Cluster expansion of a lattice gas on the edge-centred cubic lattice: how to share the energy among clusters

The infinite edge-centred cubic lattice consists of the integer points (x, y, z) with no odd coordinate (type A) or one (type B), with metric R² = x² + y² + z². Each site has an occupation n = 0 or 1, and H = Σ V nᵢnⱼ + Σ W nᵢnⱼnₖ − Σ μ nᵢ, counting each pair once, with couplings labelled by symmetry class. W₁ acts on every image of the right triangle (0,0,0), (1,0,0), (0,1,0) (3 per site). W₂ acts on every image of the straight row (0,0,0), (1,0,0), (2,0,0) (3/4 per site).

class | R² | example | pairs per site
1 | 1 | (0,0,0) to (1,0,0), A–B | 3/2
2 | 2 | (1,0,0) to (0,1,0), B–B | 3

Bound the ground-state energy per site, E₀, for (V₁, V₂, W₁, W₂, μ) = (10, 3, 1, 2, 6), (12, 1, 1, −1, 12) and (4, 3, 1, −2, 17).

With spatial averages θ = ⟨n⟩, P = ⟨nᵢnⱼ⟩ and T = ⟨nᵢnⱼnₖ⟩, the energy per site is E = (3/2)V₁P₁ + 3V₂P₂ + 3W₁T₁ + (3/4)W₂T₂ − (1/4)μθ_A − (3/4)μθ_B. If a cluster's energy ε averages to E over its symmetry images, then E₀ ≥ min ε. Equal shares divide each coefficient by the number of such terms in the cluster. Optimized shares, from a linear program, move weight between terms that are congruent under the lattice's symmetries. Consistent marginals also allow differences of congruent products that are not in H, which average to zero too. Every bound is checked exactly on all states. The clusters need not be nested, and a site's letter also stands for its value.

sites | cluster | terms in θ_A, θ_B, P₁, P₂, T₁, T₂ | states up to symmetry
7 | a (0,0,−1), b (0,−1,0), c (0,0,0), d (1,0,0), e (2,0,0), f (0,1,0), g (0,0,1) | 2, 5, 6, 8, 8, 1 | 48
8 | a (0,0,−1), b (0,−1,0), c (−1,0,0), d (0,0,0), e (1,0,0), f (2,0,0), g (0,1,0), k (0,0,1) | 2, 6, 7, 12, 12, 1 | 96
13 | a (0,0,−2), b (0,0,−1), c (0,−2,0), d (0,−1,0), e (−2,0,0), f (−1,0,0), g (0,0,0), k (1,0,0), l (2,0,0), m (0,1,0), o (0,2,0), p (0,0,1), r (0,0,2) | 7, 6, 12, 12, 12, 6 | 440

For (10, 3, 1, 2, 6), take particles only where z ≡ 1 mod 2 (4-site cell, space group P4/mmm). Its moments (θ_A, θ_B, P₁, P₂, T₁, T₂) are (0, 1/3, 0, 0, 0, 0), so E₀ ≤ −3/2. The table gives a lowest state of each cluster under equal shares, and its lower bounds. Gaps, in brackets, are relative to the ordering energy (a uniformly random configuration’s energy minus this one’s), 57/16 + 3/2 = 81/16. Consistent marginals gain nothing over optimized shares on these clusters.

sites | lowest state | equal | optimized
7 | 0100110 | −51/20 (21%) | −3/2
8 | 01000110 | −9/4 (15%) | −3/2
13 | 0110100010110 | −33/14 (17%) | −3/2

So E₀ = −3/2. On 7 sites equal shares pick 0100110, which, averaged over the cluster's symmetries, gives ⟨c⟩ = 0 but ⟨e⟩ = 1, although these are congruent.

For (12, 1, 1, −1, 12), take vacancies on type A and particles on type B. Its moments are (0, 1, 0, 1, 0, 0), so E₀ ≤ −6. Gaps, in brackets, are relative to the ordering energy, −15/32 + 6 = 177/32. Consistent marginals gain nothing over optimized shares on these clusters. An entry “same” repeats the bound to its left.

sites | lowest state | equal | optimized
7 | 1100111 | −36/5 (22%) | −6
8 | 11100111 | −7 (18%) | −6
13 | 0101010101010 | −6 | same

So E₀ = −6.

For (4, 3, 1, −2, 17), take particles only where y + z ≡ 0 mod 2 (4-site cell, space group P4/mmm). Its moments are (1, 1/3, 1/3, 0, 0, 1/3), so E₀ ≤ −7. Gaps, in brackets, are relative to the ordering energy, −73/16 + 7 = 39/16. Consistent marginals gain nothing over optimized shares on these clusters.

sites | lowest state | equal | optimized
7 | 1100111 | −313/40 (34%) | −7
8 | 11000111 | −61/8 (26%) | −7
13 | 1011110111101 | −50/7 (5.9%) | −7

So E₀ = −7. On 7 sites equal shares pick 1100111, which gives ⟨d⟩ = 0 but ⟨a⟩ = 1.

The linear programs for the two largest clusters took 0.09 s on 8 sites and 0.2 s on 13 sites.